Sums of squares for the gap of a qutrit chain with a matrix-product ground state

On an infinite chain with the states |0⟩, |1⟩, |2⟩, Ω has amplitudes ⋯A(s₁)A(s₂)⋯, where
A(0) = [[1,−2], [1,1]]
A(1) = [[2,1], [1,−2]]
A(2) = [[2,−2], [−2,2]]
In H = Σhᵢ, each h projects 2 adjacent sites on the kernel of their density matrix in Ω. Bound the bulk gap Δ.

All bounds are rounded outwards (lower ones down, upper ones up). The percentage width comes from the printed bounds, as does the percentage after “at least”, which is rounded down.

The entries of A(s₁)A(s₂) give the 2-site states that occur in Ω:
(1,1): −|00⟩ + 6|02⟩ + 3|10⟩ + 5|11⟩ + 2|12⟩ + 2|21⟩ + 8|22⟩
(1,2): −4|00⟩ + 5|01⟩ − 6|02⟩ − 3|10⟩ − 2|12⟩ − 6|20⟩ + 6|21⟩ − 8|22⟩
(2,1): 2|00⟩ + 3|01⟩ − |10⟩ + 6|12⟩ − 2|21⟩ − 8|22⟩
(2,2): −|00⟩ − |01⟩ − 4|10⟩ + 5|11⟩ − 6|12⟩ + 6|20⟩ − 6|21⟩ + 8|22⟩
They span 4 of 9 dimensions. Products of length 2 span all 2×2 matrices and 3 sites have exactly 4 zero-energy states. So on any longer stretch those differ only by their end indices, and Ω is the infinite chain's only one. The range of h is the orthogonal complement, spanned by these vectors:
2|00⟩ − |01⟩ + |02⟩ − |10⟩ + |11⟩ − |12⟩ + |20⟩ + 2|21⟩ − |22⟩
2|00⟩ − |01⟩ − 2|02⟩ + 3|10⟩ + 3|11⟩ − |12⟩ − |22⟩
3|00⟩ + |01⟩ + 2|02⟩ − |10⟩ − 2|12⟩ − 3|20⟩ − |21⟩
2|00⟩ − |01⟩ − 3|02⟩ − |10⟩ + |11⟩ + 2|12⟩ − 3|20⟩ − |21⟩ + 2|22⟩
2|00⟩ + 4|01⟩ − 2|02⟩ − 2|11⟩ + |12⟩ + 4|20⟩ + 3|21⟩ + 2|22⟩

The transfer map E(X) = ΣA(s)XA(s)ᵀ is [[9,−4,−4,9], [−1,1,3,−8], [−1,3,1,−8], [6,−5,−5,9]] on X₁₁,X₁₂,X₂₁,X₂₂. From (x + 2)(x − 21)(x² − x − 10) = 0 its top eigenvalue is λ = 21, with left eigenvector L = [[4,−3], [−3,7]] and right R = [[31,−15], [−15,28]]. The next in modulus is 3.70, so the correlation length is 0.576.

One site has density matrix [[1075,−610,1788], [−610,1483,−1954], [1788,−1954,6052]]/8610. A single mode Σₓe^(ikx)(Oₓ − ⟨O⟩)Ω is orthogonal to Ω, so Δ is at most its energy f/S, where f and S are the Fourier sums over all x of ⟨O₀†HOₓ⟩ and of the connected Cₓ = ⟨O₀†Oₓ⟩. Cₓ and S come from unrounded values:
O | ⟨O⟩ | C₀, C₁, C₂ | f | k | S | Δ ≤
|0⟩⟨0| | 0.125 | 0.109, −0.00458, 0.00132 | 0.1649 − 0.01059 cos k | π | 0.1212 | 1.45
|0⟩⟨1| | −61/861 | 0.167, −0.0131, 0.00185 | 0.221 − 0.00472 cos k | π | 0.198 | 1.14
|0⟩⟨2| | 0.208 | 0.660, 0.0168, −0.00852 | 0.806 + 0.0406 cos k | π/2 | 0.676 | 1.20
|1⟩⟨0| | −61/861 | 0.120, −0.0131, 0.00185 | 0.11591 − 0.0091148 cos k | π | 0.15026 | 0.833
|1⟩⟨1| | 0.172 | 0.143, 0.0270, −0.00389 | 0.186 + 0.0661 cos k | π/2 | 0.150 | 1.24
|1⟩⟨2| | −0.227 | 0.651, −0.00927, 0.0155 | 0.5426 − 0.006347 cos k | π | 0.6994 | 0.785
|2⟩⟨0| | 0.208 | 0.0817, 0.0168, −0.00852 | 0.0908 + 0.0464 cos k | π/2 | 0.0984 | 0.923
|2⟩⟨1| | −0.227 | 0.121, −0.00927, 0.0155 | 0.1336 − 0.01681 cos k | 0 | 0.1362 | 0.858
|2⟩⟨2| | 0.703 | 0.209, 0.0415, −0.00316 | 0.259 + 0.118 cos k | 2π/3 | 0.172 | 1.17
Optimizing a plane wave of one tensor B that replaces the A's on 1, 2, 3, 4, 5 sites (8, 24, 72, 216, 648 parameters, 2 s) gives Δ ≤ 0.5078, 0.50465, 0.50449, 0.50448, 0.50448 at k = 0.

A short certificate, checked exactly, is M = 0.4{h₁,h₂} + 0.6{h₂,h₃} + {h₁,h₃} + 0.15h₁ + 0.35h₂ + 0.23h₃ ≥ 0, with h² = h. The anticommutators have total weight 1 at each distance up to 2, as in H², and farther terms commute and have products ≥ 0. So the translates of M add up to at most H² − 0.27H, and Δ ≥ 0.27.

Lower bounds. Let εₘ be the least nonzero level of m consecutive terms with open ends. Terms more than 1 apart commute, so their products are ≥ 0, and ‖h‖ ≤ 1. Squaring the block and adding its translates, as Knabe did, then gives Δ ≥ (mεₘ − 1)/(m − 1). Gosset and Mozgunov's weights j(m + 1 − j) on the terms give (25/21)(ε₄ − 1/5) at m = 4. More flexibly, a semidefinite program makes Σᵢⱼhᵢhⱼ/(m − |i − j|) − γΣhᵢ/m + Y⊗1 − 1⊗Y ≥ 0 on the block, where Y acts on the excited states of m − 1 terms, within each class of strings that they connect. Over all translates Y cancels and only distant products are missing, so H² ≥ γH and Δ ≥ γ.
m | largest matrix | εₘ ≥ | Knabe | Gosset–Mozgunov | unknowns in Y | γ | seconds
2 | 27 | 0.4613 | none | none | 15 | 0.450 | 0.02
3 | 81 | 0.4563 | 0.184 | 0.217 | 276 | 0.5003 | 0.1
4 | 243 | 0.4515 | 0.268 | 0.299 | 3003 | 0.50399 | 9.8

What mattered at m = 3. Each version of that inequality is limited by a worst block state (uncertified), whose products at distance 0, 1, … add up to about the best γ, in units of its energy. With Y = 0 it has 45, 50, 5% of its energy on successive terms, whereas Y forces equal shares.
version | products by distance | γ
Y = 0 | 1.000, −0.816, 0.0002 | 0.184
no products beyond distance 1 | 1.000, −0.534 | 0.466
full | 1.000, −0.509, 0.009 | 0.5003

So 0.50399 ≤ Δ ≤ 0.50448, a width of 0.097% of the upper bound. The level ε₄ ≤ 0.4516, with 42, 48, 8, 2% of its energy on successive terms, lies at least 10% below Δ: the ends put it inside the bulk gap. A ring of 9 sites has gap 0.504 (uncertified).